# A lower bound from sets of anticommuting Pauli strings: 4 electrons in 3 orbitals of [CH₃CH₂···H···NH₂]⁻ with H1 1.32 Å from C2 and 1.24 Å from N

The reacting complex [CH₃CH₂···H···NH₂]⁻, with H1 1.32 Å from C2 and 1.24 Å from N, in a straight line. We keep 4 electrons in 3 localized RHF/6-31G* orbitals, and freeze the other 24. Filled in the mean field: 1 = σ(H1–N), 2 = σ(H1–C2). Empty: 3 = σ*(C2–H1–N). Only the repulsion integrals that round to at least 20 millihartree in size are kept, and the mean field of the others is included in h.

H = Σ h_pq E_pq + ½ Σ (pq|rs) (E_pq E_rs − δ_qr E_ps), where E_pq = a†_p↑ a_q↑ + a†_p↓ a_q↓. It is defined by these rounded integrals, in units of 10 millihartree, with h_pq = h_qp and (pq|rs) = (qp|rs) = (rs|pq). Any others are zero.
h11 = −176, h22 = −152, h33 = −90, h12 = −21, h13 = 5, h23 = 14
(11|11) = 73, (11|22) = 35, (11|33) = 55, (22|22) = 62, (22|33) = 53, (33|33) = 64
(12|12) = 2, (13|13) = 11, (23|23) = 11
(11|12) = 2, (11|13) = 9, (11|23) = −10, (22|12) = 2, (22|13) = −9, (22|23) = 4, (33|12) = 4, (33|13) = −5, (33|23) = −8
(12|13) = −3, (12|23) = −3

Proved bounds are rounded outwards, and the gaps between them come from the printed numbers. Means, estimates and other approximate numbers below are rounded one at a time, so a list of them can miss its exact total in the last digit, and one that shows as zero may just be small. The bounds and gains that are used to compare choices come from unrounded coefficients, so a proof with rounded ones can differ from them. Choices that are combined are tuned again together, so their gains do not simply add.

The aim is to bound the lowest energy E with two up and two down electrons from below, mainly by using which terms of H anticommute.

## Pauli strings

Give each spin orbital a qubit, and write a string as its 3 up qubits, a dot and its 3 down qubits. The Jordan–Wigner mapping turns an occupation into (1 − Z)/2, and a hop a†_p a_q + a†_q a_p into (XZ…ZX + YZ…ZY)/2, running from p to q. With fixed numbers of up and down electrons, exchanging X and Y in a half that has an even number of each, as all of ours do, leaves a string's mean unchanged, and so does exchanging the two halves, in a ground state that is even or odd under reversing all spins. So we may add up the coefficients of such equivalent strings, and later use whichever of them is convenient. Then E is the mean, in that ground state, of
−237.25 + 56 ZII·III + 39.5 IZI·III − 39 IIZ·III + 16.5 ZZI·III + 22 ZIZ·III + 18.25 ZII·ZII + 17.5 ZII·IZI + 27.5 ZII·IIZ + 21 IZZ·III + 15.5 IZI·IZI + 26.5 IZI·IIZ + 16 IIZ·IIZ − 30 XXI·III − 4 XXZ·III − 2 XXI·ZII − 2 XXI·IZI − 4 XXI·IIZ + 6 XIX·III − XZX·III − 9 XZX·ZII + 9 XZX·IZI + 5 XZX·IIZ + 7 IXX·III + 7 ZXX·III + 10 IXX·ZII − 4 IXX·IZI + 8 IXX·IIZ + 2 XXI·XXI − 6 XXI·XZX − 6 XXI·IXX + 11 XZX·XZX + 11 IXX·IXX

Each string P has P² = 1, so 1 ± P = (1 ± P)²/2 is a square. Bounding every string by itself gives E ≥ −237.25 − 459.25 = −696.5.

## A trial state

H is small enough to diagonalize numerically, so we use the ground state and its energy to choose a short trial state, allowing up to nine configurations and 36 determinants in all. For an upper bound, mix these configurations, where |220⟩ means a†_1↑ a†_1↓ a†_2↑ a†_2↓ acting on the vacuum, and so on:
φ1 = |220⟩
φ2 = |202⟩
φ3 = |022⟩
The determinant |220⟩ has the energy −2·176 − 2·152 + 73 + 62 + 4·35 − 2·2 = −385. By the Slater–Condon rules, the lower triangle of ⟨φi|H + 385|φj⟩ is
φ1: 0
φ2: 11, 188
φ3: 11, 2, 217
Take ψ = 20 φ1 − φ2 − φ3. Then ⟨ψ|H + 385|ψ⟩ = −471 and ⟨ψ|ψ⟩ = 402, so E ≤ −385 − 471/402 ≤ −386.17.

## Using the numbers of electrons

A term c P wastes |c| + c ⟨P⟩, which we work out, like the later slacks and sums of squares, from unrounded means. In ψ, the strings with only Z waste about 168.5, and the others waste 141.8. But the numbers of electrons are fixed, so
M↑ = 1 + ZII·III + IZI·III + IIZ·III
is zero. So we can add ½ (M B + B M) for any B, which is the product M B without the pairs of strings that anticommute. Each string in B adds its coefficient to all its products with a single Z, so it can reduce several of them at once. We can also subtract a product (1 ± P)(1 ± P′) of commuting strings, which is a square, and wastes little if one factor nearly vanishes in ψ. We let B have a constant, each single Z and each hop with a nonzero (pq|rr), and allow every product in which P and P′ are single Z, or are ZZ that share a Z. We expect good multiples to cancel the strings whose signs are wrong for ψ, and to leave large ones with the right sign, as the next step will need those. To find the multiples, we don't use ψ, but look ahead, and tune them for a high bound together with sets of anticommuting strings of any size, with a small penalty on the products. We keep those multiples throughout, though others may suit single strings or pairs better. With multiples that were tuned numerically, together with anticommuting sets, adding
M↑ (24.5 − 6.25 ZII·III − 10.25 IZI·III + 15.5 IIZ·III − 16.5 III·ZII − 15.5 III·IZI − 11 III·IIZ + 4 XXI·III + 4 III·XXI − 5 III·XZX − 8 III·IXX)
and subtracting
1.75(1 + ZII·III)(1 + III·ZII) + 5(1 − IIZ·III)(1 − III·IIZ)
leaves the constant −220.5 and these strings.

| string | coefficient | mean in ψ |
| --- | --- | --- |
| ZII·III | 54.25 | −1.00 |
| IZI·III | 38.25 | −1.00 |
| ZIZ·III | 31.25 | −1.00 |
| ZII·IZI | −14.5 | 0.99 |
| IZZ·III | 26.25 | −1.00 |
| XXI·III | −22 | 0.00 |
| XXI·ZII | 2 | 0.00 |
| XXI·IZI | 2 | 0.00 |
| XIX·III | 6 | 0.00 |
| XZX·III | −6 | 0.00 |
| XZX·ZII | −14 | 0.00 |
| XZX·IZI | 4 | 0.00 |
| IXX·III | −1 | 0.00 |
| ZXX·III | 7 | 0.00 |
| IXX·ZII | 2 | 0.00 |
| IXX·IZI | −12 | 0.00 |
| XXI·XXI | 2 | 0.00 |
| XXI·XZX | −6 | 0.00 |
| XXI·IXX | −6 | 0.00 |
| XZX·XZX | 11 | −0.10 |
| IXX·IXX | 11 | −0.10 |

The products waste about 0.1. Now the strings with only Z waste about 0.9 and the others 111.8, and bounding each by itself gives E ≥ −220.5 − 278.5 = −499.

## Pairs of anticommuting strings

Two strings anticommute when the number of places at which they have different letters, neither of them I, is odd. If all the strings in A = Σ c P anticommute with each other, their cross terms cancel and A² = Σ c². So for any r ≥ √(Σ c²), r + A ≥ (r + A)²/2r ≥ 0, and the whole set costs r in place of Σ |c|. We take r to be that root, rounded up. A small term x that joins a large term z then adds only about x²/2z. So we expect a string whose mean is small to do best with a partner that is large and already has the right sign. A large string can be divided among several sets, and it is best divided in proportion to the sizes of its partners.

Searching numerically through the 167 inequivalent pairs for the best bound, and then dropping any that add little, gives these.

| set | r | slack in ψ |
| --- | --- | --- |
| 20 ZII·III − 11.7 XXI·III | 23.18 | 3.28 |
| 17.7 IZI·III − 10.3 XXI·III | 20.48 | 2.87 |
| 2.4 ZIZ·III + 2 XXI·ZII | 3.13 | 0.74 |
| 2.4 ZIZ·III + 2 XXI·IZI | 3.13 | 0.74 |
| 7.5 IZZ·III + 6 YIY·III | 9.61 | 2.15 |
| 10.3 ZII·III − 6 XZX·III | 11.93 | 1.68 |
| 23.95 ZII·III − 14 XZX·ZII | 27.75 | 3.92 |
| 5 IZZ·III + 4 XZX·IZI | 6.41 | 1.43 |
| 8.45 ZIZ·III + 7 ZXX·III | 10.98 | 2.57 |
| 2.4 ZIZ·III + 2 IYY·ZII | 3.13 | 0.74 |
| 20.55 IZI·III − 12 IYY·IZI | 23.8 | 3.35 |
| 2.4 ZIZ·III + 2 XXI·XXI | 3.13 | 0.75 |
| 7.2 ZIZ·III − 6 XXI·XZX | 9.38 | 2.22 |
| 13.75 IZZ·III + 11 XZX·XZX | 17.61 | 2.83 |
| −7.2 ZII·IZI − 6 IYY·XXI | 9.38 | 2.25 |
| −7.3 ZII·IZI + 6 IYY·IXX | 9.45 | 1.63 |
| 6 ZIZ·III + 5 IYY·IYY | 7.82 | 1.35 |

That leaves, outside any set,
−IXX·III
whose sizes add up to 1, with a slack of about 1.00 in ψ.
Hence E ≥ −220.5 − 23.18 − 20.48 − 3.13 − 3.13 − 9.61 − 11.93 − 27.75 − 6.41 − 10.98 − 3.13 − 23.8 − 3.13 − 9.38 − 17.61 − 9.38 − 9.45 − 7.82 − 1 = −421.8.

## Larger sets

The same square shows that the means of anticommuting strings obey the uncertainty relation Σ ⟨P⟩² ≤ 1. The bound above, with its best shares, would be reached if each string had the mean −c/r of its set, or ±1 outside any set. A larger set can help only if those means break the relation. Repeat the numerical search, with sets of any size. Its result includes eight larger sets. The table has the three with the largest r, and for comparison four random sets, cut to their three largest strings. The last column is what each would add alone to the pairs' bound (computed, not proved).

| source | strings | means that reach the bound | their sum of squares | the same sum in ψ | gain |
| --- | --- | --- | --- | --- | --- |
| the search | ZII·III, XXI·III, XZX·ZII, XZX·XXI, XZX·XZX | −0.86, 0.50, 0.50, 0.64, −0.62 | 2.05 | 1.00 | 11.8 |
| the search | IZI·III, XXI·III, IYY·IZI, IYY·XXI, IYY·IYY | −0.86, 0.50, 0.50, 0.64, −0.64 | 2.07 | 1.00 | 9.7 |
| the search | IZZ·III, XXI·III, XZX·III | −0.78, 0.50, 0.50 | 1.12 | 0.99 | 0.1 |
| random | ZIZ·III, XXI·XZX, IYY·IYY | −0.77, 0.64, −0.64 | 1.41 | 1.00 | 2.4 |
| random | ZII·IZI, XZX·ZII, YZY·YZY | 0.77, 0.50, −0.62 | 1.24 | 0.99 | 0.6 |
| random | IZZ·III, XIX·III, YYI·XZX | −0.78, −0.62, 0.64 | 1.41 | 0.99 | 2.0 |
| random | IZI·IXX, YYI·IXX, XZX·YYI | 0.50, 0.64, 0.64 | 1.07 | 0.00 | 0.0 |

In full, that search gives these sets.

| set | r | slack in ψ |
| --- | --- | --- |
| 13.4 ZII·III − 2.2 XXI·III + 6 YIY·III | 14.85 | 1.52 |
| 26.25 IZZ·III − 4 XXI·III − 6 XZX·III | 27.23 | 1.11 |
| 7.4 IZI·III − 1.1 XXI·III + 2.3 ZXX·III | 7.83 | 0.47 |
| −14.5 ZII·IZI + 2 XXI·IZI + 4 XZX·IZI − 2.3 III·XXI + 4.7 III·ZXX | 16.06 | 1.70 |
| 40.85 ZII·III − 6.5 XXI·III − 14 XZX·ZII − 3.8 XZX·XXI + 11 XZX·XZX | 45.2 | 3.46 |
| 6.9 ZIZ·III − 1.1 XXI·III + 2 IYY·ZII − 0.7 IYY·XXI | 7.31 | 0.44 |
| 24.35 ZIZ·III + 2 XXI·ZII − 5.3 IYY·IZI + 2 YYI·XXI − 2.2 XXI·XZX − 2.4 IXX·XXI + 4.9 IYY·IYY | 25.77 | 1.06 |
| 30.85 IZI·III − 4.8 XXI·III − 6.7 IYY·IZI − 2.9 IYY·XXI + 6.1 IYY·IYY | 32.64 | 1.34 |

That leaves, outside any set,
−IXX·III
whose sizes add up to 1, with a slack of about 1.00 in ψ.
Hence E ≥ −220.5 − 14.85 − 27.23 − 7.83 − 16.06 − 45.2 − 7.31 − 25.77 − 32.64 − 1 = −398.39.

## Result

So −398.39 ≤ E ≤ −386.17 is proved for this Hamiltonian. The window is 12.22 wide (about 122 millihartree). Diagonalizing in floating point gives E ≈ −386.25, which isn't part of the proof.

# The same method for one N–H σ bond and one lone pair of [CH₃CH₂···H···NH₂]⁻ with H1 1.79 Å from C2 and 1.05 Å from N

The reacting complex [CH₃CH₂···H···NH₂]⁻, with H1 1.79 Å from C2 and 1.05 Å from N, in a straight line. We keep 4 electrons in 3 localized RHF/6-31G* orbitals, and freeze the other 24. Filled in the mean field: 1 = σ(H1–N), 2 = sp(C2). Empty: 3 = σ*(H1–N). Only the repulsion integrals that round to at least 20 millihartree in size are kept, and the mean field of the others is included in h.

H = Σ h_pq E_pq + ½ Σ (pq|rs) (E_pq E_rs − δ_qr E_ps), where E_pq = a†_p↑ a_q↑ + a†_p↓ a_q↓. It is defined by these rounded integrals, in units of 10 millihartree, with h_pq = h_qp and (pq|rs) = (qp|rs) = (rs|pq). Any others are zero.
h11 = −190, h22 = −125, h33 = −88, h12 = −10, h13 = −6, h23 = −9
(11|11) = 78, (11|22) = 30, (11|33) = 65, (22|22) = 56, (22|33) = 39, (33|33) = 65
(13|13) = 15, (23|23) = 6
(11|13) = −6, (11|23) = 9, (22|13) = 6, (22|23) = −7, (33|12) = 2, (33|13) = 3, (33|23) = 7
(12|13) = 3

The aim is to bound the lowest energy E with two up and two down electrons from below, mainly by using which terms of H anticommute.

## Pauli strings

Give each spin orbital a qubit, and write a string as its 3 up qubits, a dot and its 3 down qubits. With fixed numbers of up and down electrons, exchanging X and Y in a half that has an even number of each, as all of ours do, leaves a string's mean unchanged, and so does exchanging the two halves, in a ground state that is even or odd under reversing all spins. So we may add up the coefficients of such equivalent strings, and later use whichever of them is convenient. Then E is the mean, in that ground state, of
−229.75 + 63.5 ZII·III + 31 IZI·III − 38 IIZ·III + 15 ZZI·III + 25 ZIZ·III + 19.5 ZII·ZII + 15 ZII·IZI + 32.5 ZII·IIZ + 16.5 IZZ·III + 14 IZI·IZI + 19.5 IZI·IIZ + 16.25 IIZ·IIZ − 16 XXI·III − 2 XXZ·III − 2 XXI·IIZ − 6 XIX·III − 3 XZX·III + 6 XZX·ZII − 6 XZX·IZI − 3 XZX·IIZ − 3 IXX·III − 6 ZXX·III − 9 IXX·ZII + 7 IXX·IZI − 7 IXX·IIZ + 6 XXI·XZX + 15 XZX·XZX + 6 IXX·IXX

Bounding every string by itself gives E ≥ −229.75 − 408.75 = −638.5.

## A trial state

H is small enough to diagonalize numerically, so we use the ground state and its energy to choose a short trial state, allowing up to nine configurations and 36 determinants in all. For an upper bound, mix these configurations, where |220⟩ means a†_1↑ a†_1↓ a†_2↑ a†_2↓ acting on the vacuum, and so on:
φ1 = |220⟩
φ2 = |022⟩
φ3 = |202⟩
The determinant |220⟩ has the energy −2·190 − 2·125 + 78 + 56 + 4·30 = −376. By the Slater–Condon rules, the lower triangle of ⟨φi|H + 376|φj⟩ is
φ1: 0
φ2: 15, 215
φ3: 6, 0, 193
Take ψ = 50 φ1 − 3 φ2 − 2 φ3. Then ⟨ψ|H + 376|ψ⟩ = −2993 and ⟨ψ|ψ⟩ = 2513, so E ≤ −376 − 2993/2513 ≤ −377.19.

## Using the numbers of electrons

A term c P wastes |c| + c ⟨P⟩, which we work out, like the later slacks and sums of squares, from unrounded means. In ψ, the strings with only Z waste about 160.6, and the others waste 100.7. But the numbers of electrons are fixed, so
M↑ = 1 + ZII·III + IZI·III + IIZ·III
is zero. So we can add ½ (M B + B M) for any B, which is the product M B without the pairs of strings that anticommute. With multiples that were tuned numerically, together with anticommuting sets, adding
M↑ (−0.5 − 34.5 ZII·III + 19.5 IZI·III + 45 IIZ·III − 19.5 III·ZII − 6.5 III·IZI − 13 III·IIZ + 2 XXI·III + 2.75 IXX·III + 3 III·XZX + 0.25 III·IXX)
and subtracting
7.5(1 + IZI·III)(1 + III·IZI) + 3.25(1 − IIZ·III)(1 − III·IIZ)
leaves the constant −211 and these strings.

| string | coefficient | mean in ψ |
| --- | --- | --- |
| ZII·III | 9 | −0.99 |
| IZI·III | 28.5 | −1.00 |
| ZIZ·III | 35.5 | −1.00 |
| ZII·IZI | −11 | 0.99 |
| IZZ·III | 81 | −0.99 |
| XXI·III | −14 | 0.00 |
| XXI·IIZ | −2 | 0.00 |
| XIX·III | −6 | 0.00 |
| XZX·ZII | 9 | 0.00 |
| XZX·IZI | −3 | 0.00 |
| ZXX·III | −3.25 | 0.00 |
| IXX·ZII | −8.75 | 0.00 |
| IXX·IZI | 7.25 | 0.00 |
| IXX·IIZ | −6.75 | 0.00 |
| XXI·XZX | 6 | 0.00 |
| XZX·XZX | 15 | −0.12 |
| IXX·IXX | 6 | −0.08 |

The products waste about 0.1. Now the strings with only Z waste about 1.0 and the others 84.7, and bounding each by itself gives E ≥ −211 − 252 = −463.

## Pairs of anticommuting strings

Searching numerically through the 101 inequivalent pairs for the best bound, and then dropping any that add little, gives these.

| set | r | slack in ψ |
| --- | --- | --- |
| 7.2 ZIZ·III − 4.1 XXI·III | 8.29 | 1.11 |
| 17.5 IZZ·III − 9.9 XXI·III | 20.11 | 2.74 |
| 3.5 IZZ·III − 2 XXI·IIZ | 4.04 | 0.57 |
| 10.6 IZZ·III − 6 YIY·III | 12.19 | 1.67 |
| 9 ZII·III + 5.1 XZX·ZII | 10.35 | 1.41 |
| 6.9 IZZ·III + 3.9 XZX·ZII | 7.93 | 1.08 |
| 5.3 IZZ·III − 3 XZX·IZI | 6.1 | 0.84 |
| 5.7 ZIZ·III − 3.25 ZXX·III | 6.57 | 0.89 |
| 28.5 IZI·III − 8.75 IYY·ZII | 29.82 | 1.41 |
| 12 ZIZ·III − 6.75 IYY·IIZ | 13.77 | 1.81 |
| −11 ZII·IZI + 7.25 IZI·IXX | 13.18 | 2.29 |
| 10.6 IZZ·III + 6 XZX·XXI | 12.19 | 1.67 |
| 26.6 IZZ·III + 15 XZX·XZX | 30.54 | 2.34 |
| 10.6 ZIZ·III + 6 IYY·IXX | 12.19 | 1.15 |

Hence E ≥ −211 − 8.29 − 20.11 − 4.04 − 12.19 − 10.35 − 7.93 − 6.1 − 6.57 − 29.82 − 13.77 − 13.18 − 12.19 − 30.54 − 12.19 = −398.27.

## Larger sets

Repeat the numerical search, with sets of any size. Its result includes eight larger sets. The table has the three with the largest r, and for comparison four random sets, cut to their three largest strings. The last column is what each would add alone to the pairs' bound (computed, not proved).

| source | strings | means that reach the bound | their sum of squares | the same sum in ψ | gain |
| --- | --- | --- | --- | --- | --- |
| the search | IZZ·III, XXI·III, XZX·ZII, XZX·XXI, XZX·XZX | −0.87, 0.49, −0.49, −0.49, −0.49 | 1.73 | 1.00 | 8.4 |
| the search | IZI·III, XXI·IIZ, IYY·IIZ, YYI·XZX, IXX·IYY | −0.96, 0.49, 0.49, −0.49, −0.49 | 1.88 | 1.00 | 4.1 |
| the search | IZZ·III, XXI·III, YIY·III | −0.87, 0.49, 0.49 | 1.24 | 0.99 | 2.2 |
| random | ZIZ·III, XXI·III, IYY·ZII | −0.87, 0.49, 0.29 | 1.09 | 0.99 | 0.3 |
| random | ZII·IZI, III·XXI, XZX·XZX | 0.83, 0.49, −0.49 | 1.18 | 0.99 | 0.2 |
| random | IZZ·III, XXI·XZX, YZY·XXI | −0.87, −0.49, −0.49 | 1.24 | 0.99 | 0.9 |
| random | XXI·III, XZX·ZII, ZII·IXX | 0.49, −0.49, 0.29 | 0.57 | 0.00 | 0.0 |

In full, that search gives these sets.

| set | r | slack in ψ |
| --- | --- | --- |
| 20.7 IZZ·III − 2.2 XXI·III − 6 YIY·III | 21.67 | 1.12 |
| 7.8 ZIZ·III − 0.9 XXI·III − 3.25 ZXX·III | 8.5 | 0.72 |
| 9.4 ZIZ·III − 1.1 XXI·III − 3.9 IYY·ZII | 10.24 | 0.87 |
| 10.6 IZZ·III − 1.1 XXI·III − 3 XZX·IZI + 0.6 XZX·XXI | 11.09 | 0.57 |
| 49.7 IZZ·III − 5.3 XXI·III + 7.2 XZX·ZII + 3 XZX·XXI + 12.1 XZX·XZX | 52.02 | 1.23 |
| −11 ZII·IZI + 1.8 XZX·ZII − 1.3 III·XXI − 4.85 ZII·IYY + 0.7 YYI·XZX + 2.9 YZY·XZX | 12.59 | 1.36 |
| 28.5 IZI·III − 2 XXI·IIZ − 6.75 IYY·IIZ + 1.7 YYI·XZX + 3.6 IXX·IYY | 29.63 | 0.93 |
| 18.3 ZIZ·III − 2.1 XXI·III + 7.25 IYY·IZI + 2.4 IYY·IXX | 19.95 | 1.52 |

That leaves, outside any set,
9 ZII·III
whose sizes add up to 9, with a slack of about 0.06 in ψ.
Hence E ≥ −211 − 21.67 − 8.5 − 10.24 − 11.09 − 52.02 − 12.59 − 29.63 − 19.95 − 9 = −385.69.

## Result

So −385.69 ≤ E ≤ −377.19 is proved for this Hamiltonian. The window is 8.50 wide (about 85 millihartree). Diagonalizing in floating point gives E ≈ −377.27, which isn't part of the proof.

# The same method for one N–H σ bond and one lone pair of [CH₃CH₂···H···NH₂]⁻ with H1 2.38 Å from C2 and 1.02 Å from N

The reacting complex [CH₃CH₂···H···NH₂]⁻, with H1 2.38 Å from C2 and 1.02 Å from N, in a straight line. We keep 4 electrons in 3 localized RHF/6-31G* orbitals, and freeze the other 24. Filled in the mean field: 1 = σ(H1–N), 2 = sp(C2). Empty: 3 = σ*(H1–N). Only the repulsion integrals that round to at least 20 millihartree in size are kept, and the mean field of the others is included in h.

H = Σ h_pq E_pq + ½ Σ (pq|rs) (E_pq E_rs − δ_qr E_ps), where E_pq = a†_p↑ a_q↑ + a†_p↓ a_q↓. It is defined by these rounded integrals, in units of 10 millihartree, with h_pq = h_qp and (pq|rs) = (qp|rs) = (rs|pq). Any others are zero.
h11 = −183, h22 = −106, h33 = −84, h12 = −4, h13 = −3, h23 = −5
(11|11) = 78, (11|22) = 24, (11|33) = 66, (22|22) = 55, (22|33) = 29, (33|33) = 64
(13|13) = 16, (23|23) = 3
(11|13) = −5, (11|23) = 7, (22|13) = 4, (22|23) = −6, (33|23) = 6
(12|13) = 2

The aim is to bound the lowest energy E with two up and two down electrons from below, mainly by using which terms of H anticommute.

## Pauli strings

Give each spin orbital a qubit, and write a string as its 3 up qubits, a dot and its 3 down qubits. With fixed numbers of up and down electrons, exchanging X and Y in a half that has an even number of each, as all of ours do, leaves a string's mean unchanged, and so does exchanging the two halves, in a ground state that is even or odd under reversing all spins. So we may add up the coefficients of such equivalent strings, and later use whichever of them is convenient. Then E is the mean, in that ground state, of
−214.25 + 62 ZII·III + 27 IZI·III − 33.5 IIZ·III + 12 ZZI·III + 25 ZIZ·III + 19.5 ZII·ZII + 12 ZII·IZI + 33 ZII·IIZ + 13 IZZ·III + 13.75 IZI·IZI + 14.5 IZI·IIZ + 16 IIZ·IIZ − 8 XXI·III − 4 XIX·III − 3 XZX·III + 5 XZX·ZII − 4 XZX·IZI + 2 IXX·III − 5 ZXX·III − 7 IXX·ZII + 6 IXX·IZI − 6 IXX·IIZ + 4 XXI·XZX + 16 XZX·XZX + 3 IXX·IXX

Bounding every string by itself gives E ≥ −214.25 − 354.25 = −568.5.

## A trial state

H is small enough to diagonalize numerically, so we use the ground state and its energy to choose a short trial state, allowing up to nine configurations and 36 determinants in all. For an upper bound, mix these configurations, where |220⟩ means a†_1↑ a†_1↓ a†_2↑ a†_2↓ acting on the vacuum, and so on:
φ1 = |220⟩
φ2 = |022⟩
The determinant |220⟩ has the energy −2·183 − 2·106 + 78 + 55 + 4·24 = −349. By the Slater–Condon rules, the lower triangle of ⟨φi|H + 349|φj⟩ is
φ1: 0
φ2: 16, 198
Take ψ = 50 φ1 − 4 φ2. Then ⟨ψ|H + 349|ψ⟩ = −3232 and ⟨ψ|ψ⟩ = 2516, so E ≤ −349 − 3232/2516 ≤ −350.28.

## Using the numbers of electrons

A term c P wastes |c| + c ⟨P⟩, which we work out, like the later slacks and sums of squares, from unrounded means. In ψ, the strings with only Z waste about 147.8, and the others waste 70.5. But the numbers of electrons are fixed, so
M↑ = 1 + ZII·III + IZI·III + IIZ·III
is zero. So we can add ½ (M B + B M) for any B, which is the product M B without the pairs of strings that anticommute. With multiples that were tuned numerically, together with anticommuting sets, adding
M↑ (29.25 − 11.75 ZII·III − 0.25 IZI·III − 19.5 III·ZII − 13.75 III·IZI − 0.75 III·IIZ + 3 XZX·III)
and subtracting
2.5(1 − IIZ·III)(1 − III·IIZ) + 12.75(1 + ZIZ·III)(1 + ZII·IIZ)
leaves the constant −212.25 and these strings.

| string | coefficient | mean in ψ |
| --- | --- | --- |
| ZII·III | 60 | −0.99 |
| IZI·III | 42.25 | −1.00 |
| ZIZ·III | 0.5 | −1.00 |
| ZII·IZI | −21.25 | 0.99 |
| IZZ·III | 12.75 | −0.99 |
| XXI·III | −8 | 0.00 |
| XIX·III | −1 | 0.00 |
| XZX·ZII | 5 | 0.00 |
| XZX·IZI | −4 | 0.00 |
| IXX·III | 2 | 0.00 |
| ZXX·III | −5 | 0.00 |
| IXX·ZII | −7 | 0.00 |
| IXX·IZI | 6 | 0.00 |
| IXX·IIZ | −6 | 0.00 |
| XXI·XZX | 4 | 0.00 |
| XZX·XZX | 16 | −0.16 |
| IXX·IXX | 3 | 0.00 |

The products waste about 0.1. Now the strings with only Z waste about 1.2 and the others 64.5, and bounding each by itself gives E ≥ −212.25 − 203.75 = −416.

## Pairs of anticommuting strings

Searching numerically through the 97 inequivalent pairs for the best bound, and then dropping any that add little, gives these.

| set | r | slack in ψ |
| --- | --- | --- |
| 16.6 ZII·III − 8 XXI·III | 18.43 | 2.04 |
| 10.3 ZII·III + 5 XZX·ZII | 11.45 | 1.28 |
| 8.15 IZZ·III − 4 XZX·IZI | 9.08 | 1.03 |
| 14.35 IZI·III − 7 IYY·ZII | 15.97 | 1.62 |
| 12.2 IZI·III + 6 IYY·IZI | 13.6 | 1.40 |
| 12.2 IZI·III − 6 IYY·IIZ | 13.6 | 1.40 |
| −4.2 ZII·IZI + 2 III·IYY | 4.66 | 0.51 |
| −10.65 ZII·IZI − 5 III·ZXX | 11.77 | 1.26 |
| 3.5 IZI·III + 1.7 YYI·XZX | 3.9 | 0.40 |
| 4.6 IZZ·III + 2.3 XZX·XXI | 5.15 | 0.61 |
| 33.1 ZII·III + 16 XZX·XZX | 36.77 | 1.55 |
| −6.4 ZII·IZI + 3 IYY·IXX | 7.07 | 0.75 |

That leaves, outside any set,
0.5 ZIZ·III − XIX·III
whose sizes add up to 1.5, with a slack of about 1.00 in ψ.
Hence E ≥ −212.25 − 18.43 − 11.45 − 9.08 − 15.97 − 13.6 − 13.6 − 4.66 − 11.77 − 3.9 − 5.15 − 36.77 − 7.07 − 1.5 = −365.2.

## Larger sets

Repeat the numerical search, with sets of any size. Its result includes eight larger sets. The table has the three with the largest r, and for comparison four random sets, cut to their three largest strings. The last column is what each would add alone to the pairs' bound (computed, not proved).

| source | strings | means that reach the bound | their sum of squares | the same sum in ψ | gain |
| --- | --- | --- | --- | --- | --- |
| the search | ZII·III, XXI·III, XZX·ZII, XZX·XXI, XZX·XZX | −0.90, 0.44, −0.44, −0.44, −0.44 | 1.57 | 1.00 | 5.3 |
| the search | ZII·IZI, XZX·ZII, III·XXI, ZII·IYY, YYI·XZX, YZY·XZX | 0.90, −0.44, 0.44, 0.44, −0.44, −0.44 | 1.78 | 1.00 | 2.4 |
| the search | IZI·III, XXI·III, IYY·IZI, IYY·IXX | −0.90, 0.44, −0.44, −0.43 | 1.37 | 1.00 | 2.1 |
| random | ZIZ·III, IXX·III, YYI·XZX | −1.00, −0.43, −0.44 | 1.38 | 1.00 | 0.1 |
| random | ZII·IZI, XXI·XZX, XZX·XZX | 0.90, −0.44, −0.44 | 1.20 | 1.00 | 0.4 |
| random | XXI·III, ZXX·III, IZI·IXX | 0.44, 0.43, −0.44 | 0.56 | 0.00 | 0.0 |
| random | XXI·III, IYY·ZII, IZI·IXX | 0.44, 0.44, −0.44 | 0.58 | 0.00 | 0.0 |

In full, that search gives these sets.

| set | r | slack in ψ |
| --- | --- | --- |
| 2.5 IZZ·III − 0.2 XXI·III − YIY·III | 2.7 | 0.23 |
| 4.4 IZI·III − 0.3 XXI·III + 2 IYY·III | 4.85 | 0.45 |
| 10.9 IZI·III − 0.7 XXI·III − 5 ZXX·III | 12.02 | 1.12 |
| 10.25 IZZ·III − 0.6 XXI·III − 4 XZX·IZI + 0.5 XZX·XXI | 11.04 | 0.92 |
| 60 ZII·III − 3.3 XXI·III + 3.6 XZX·ZII + 2.5 XZX·XXI + 11.7 XZX·XZX | 61.38 | 0.28 |
| −21.25 ZII·IZI + 1.4 XZX·ZII − 1.3 III·XXI − 7 ZII·IYY + YYI·XZX + 4.3 YZY·XZX | 22.89 | 1.23 |
| 13.5 IZI·III − 0.8 XXI·III + 6 IYY·IZI + 1.5 IYY·IXX | 14.88 | 1.38 |
| 13.45 IZI·III − 0.8 XXI·III − 6 IYY·IIZ + 1.5 IYY·IXX | 14.83 | 1.38 |

That leaves, outside any set,
0.5 ZIZ·III
whose sizes add up to 0.5, with a slack of about 0.00 in ψ.
Hence E ≥ −212.25 − 2.7 − 4.85 − 12.02 − 11.04 − 61.38 − 22.89 − 14.88 − 14.83 − 0.5 = −357.34.

## Result

So −357.34 ≤ E ≤ −350.28 is proved for this Hamiltonian. The window is 7.06 wide (about 71 millihartree). Diagonalizing in floating point gives E ≈ −350.36, which isn't part of the proof.